The transverse-field Ising model on a polyhedron of 12 triangles and 2 quadrilaterals, at Γ = 4

With Pauli matrices on 10 sites, H = C − Γ Σ Xᵢ and C = Σ J ZᵢZⱼ over 22 bonds:
J = −1 on the path 1–2–…–10, 1–3, 1–5, 2–4, 3–5, 3–6, 3–7, 4–7, 4–9, 5–9, 6–9, 6–10, 7–9, 8–10
Bound the lowest energy E₀.

Bounds are rounded outwards (lower ones down, upper ones up), and the values g(b) are rounded down before they are summed. Errors come from the printed bounds.

C is least, −22, in 2 configurations, such as all up. So −22 − 10×4 = −62 ≤ E₀ ≤ −40, the energy with every X = 1. Give each site half of its bonds' energy, of size at most ½Σ|J|. Xᵢ anticommutes with that, so E₀ ≥ −4×√(4² + 1.5²) − 4×√(4² + 2.5²) − 2×√(4² + 3²) ≥ −45.956.

No off-diagonal element is positive, so E₀ ≥ min Hψ/ψ over configurations, for any ψ > 0 (Barta). Take ψ = r^(C/2) with r = 0.8723. If flipping site i raises C by 2bᵢ, then Hψ/ψ = Σ g(bᵢ) with g(b) = −b/2 − 4×0.8723ᵇ, which is at least −4.763 at b = 6, −4.521 at 5, −4.316 at 4, −4.155 at 3, −4.044 at 2, −3.99 at 1, −4 at 0, −4.086 at −1, −4.257 at −2, −4.527 at −3, −4.909 at −4, −5.421 at −5, −6.08 at −6. The worst configuration at each value of C:
C | configurations | down spins of the worst | Hψ/ψ
−22 | 2 | {} | 2g(6) + 4g(5) + 4g(3) ≥ −44.23
−16 | 8 | {1} | g(6) + 3g(5) + g(4) + 3g(3) + g(1) + g(−3) ≥ −43.624
−14 | 4 | {1,2} | g(6) + 2g(5) + 4g(3) + g(2) + 2g(−1) ≥ −42.641
−12 | 8 | {4} | g(5) + 2g(4) + 5g(3) + g(1) + g(−5) ≥ −43.339
−10 | 26 | {3} | g(6) + 6g(3) + 2g(1) + g(−6) ≥ −43.753
−8 | 32 | {1,3} | g(6) + 5g(3) + g(1) + 2g(−1) + g(−4) ≥ −42.609
−6 | 50 | {1,4} | g(5) + g(4) + 3g(3) + g(2) + g(1) + g(−1) + g(−3) + g(−5) ≥ −43.37
−4 | 96 | {3,8} | g(4) + 3g(3) + 4g(1) + g(−3) + g(−6) ≥ −43.348
−2 | 148 | {4,6} | 2g(3) + 2g(2) + 4g(1) + 2g(−5) ≥ −43.2
0 | 184 | {1,4,8} | g(5) + 2g(2) + 3g(1) + g(−1) + 2g(−3) + g(−5) ≥ −43.14
2 | 192 | {3,9} | 8g(1) + 2g(−6) ≥ −44.08
4 | 152 | {1,4,6} | g(3) + g(2) + 2g(1) + g(0) + 2g(−1) + g(−3) + 2g(−5) ≥ −43.72
6 | 82 | {2,4,6,8} | 2g(1) + 2g(0) + 3g(−1) + 2g(−3) + g(−5) ≥ −42.713
8 | 32 | {1,2,4,6,8} | g(1) + g(0) + 4g(−1) + g(−2) + 2g(−3) + g(−5) ≥ −43.066
10 | 8 | {1,4,6,8} | 2g(0) + 4g(−1) + 2g(−3) + 2g(−5) ≥ −44.24
So Barta's bound is E₀ ≥ −44.24.

The eigenvector certifies −42.04423 ≤ E₀ ≤ −42.04422. It has mean X ≈ 0.92, and weight ≈ 0.054 on the 2 minima of C. Optimized Barta and Rayleigh bounds, with sizes counted after symmetry, and errors from that upper end relative to the 2.04422 that it gains below −40:
  log ψ ∝ C (1 parameter): −44.230 (107%) and −41.967 (3.8%)
  a weight per bond (7 parameters): −44.112 (101%) and −41.972 (3.5%)
  + ZᵢZⱼ at distance 2 (13 parameters, 0.1 s): −42.528 (24%) and −42.0393 (0.24%)
  + all ZᵢZⱼ (15 parameters): −42.444 (20%) and −42.0400 (0.21%)
  + any function of each bᵢ (23 parameters, 0.1 s): −42.142 (4.8%) and −42.04398 (0.012%)
Minimizing ⟨H⟩ subject only to ⟨O†O⟩ ≥ 0 needs no enumeration. It gives −42.234 (9.3%; 48 moments) with O spanned by 1 and single Paulis, −42.234 (9.3%; 130 moments) with bond ZZ too and −42.0481 (0.19%; 927 moments, 2 s) with all bond strings.

The two simple lower bounds at other fields, each retuned:
Γ | anticommutation ≥ | r | Barta ≥ | E₀ ≤
0.25 | −22.16 | 0.53 | −22.21 | −22.07
1 | −24.31 | 0.678 | −24.02 | −23.23
3 | −37.53 | 0.8341 | −35.84 | −33.41
10 | −102.56 | 0.9489 | −101.56 | −100.61